Ground state of 4 logarithmic charges on the half-line x > −1 beside 2 fixed charges

4 classical unit charges move on the half-line x > −1, with the pair energy −ln|x − x′|. Each also has the energy U(x) = x − 3 ln|x + 1| − (1/2) ln|x|, from a uniform field, a charge 3 fixed at −1 and a charge 1/2 fixed at 0. Find the lowest energy E₀, and how many charges lie on each side of 0.

Bounds, including the cost of any other n, are rounded outwards (lower ones down, upper ones up). Gaps come from the printed bounds.

With the order fixed, and the number n of charges left of 0, every term is convex, so the energy lies above its tangent plane and a stationary point is that sector's minimum. Following Stieltjes, let y = Π(x − x_i). The force on x_i from the other mobile charges is y″/(2y′), and must equal U′ = 1 − 3/(x + 1) − (1/2)/x. So (x² + x)y″ + (−2x² + 5x + 1)y′ vanishes at all 4 zeros of y, and is a multiple of y. The leading power fixes the factor as −8x + λ, with λ still free.

Moving −8xy to the left leaves a tridiagonal eigenvalue problem for λ:
1 ↦ 8x
x ↦ 6x² + 5x + 1
x² ↦ 4x³ + 12x² + 4x
x³ ↦ 2x⁴ + 21x³ + 9x²
x⁴ ↦ 32x⁴ + 16x³
The leading minors of λ minus this matrix, by the three-term recursion, are
λ
λ² − 5λ − 8
λ³ − 17λ² + 28λ + 96
λ⁴ − 38λ³ + 349λ² − 312λ − 1728
λ⁵ − 70λ⁴ + 1533λ³ − 10936λ² + 7360λ + 52224

The last has 5 real roots. Each gives a y with a different n, as isolating its zeros in interval arithmetic shows, so every sector is covered. Σx and E use the unrounded zeros.
λ | Σx | zeros | n | E, at least
−1.7 | 16.85 | 1.001, 2.651, 4.932, 8.266 | 0 | −11.084966
3.49 | 14.255 | −0.232, 2.152, 4.489, 7.847 | 1 | −9.7882
11.542 | 10.229 | −0.446, −0.103, 3.661, 7.117 | 2 | −5.5710
22.004 | 4.998 | −0.584, −0.28, −0.059, 5.922 | 3 | 2.2837
34.663 | −1.332 | −0.677, −0.423, −0.192, −0.039 | 4 | 14.3836
Each sector attains its E, so −11.084966 ≤ E₀ ≤ −11.084965, with n = 0. Any other n costs at least 1.2 more. For n = 0, y ≈ x⁴ − 16.85x³ + 91.62x² − 183.9x + 108.2.

Cluster bounds, for comparison. Averaging over all subsets of m charges, E is 12/(m(m − 1)) times the mean energy of a subset in the weaker field tU, with t = (m − 1)/3. The same equation gives a subset's minimum. The last column is the gap per pair, relative to the unit coupling.
m | t | best positions | minimum | factor | lower bound | gap
2 | 1/3 | 1.477, 6.934 | −2.25918 | 6 | −13.556 | 41%
3 | 2/3 | 1.161, 3.692, 7.777 | −5.95143 | 2 | −11.903 | 14%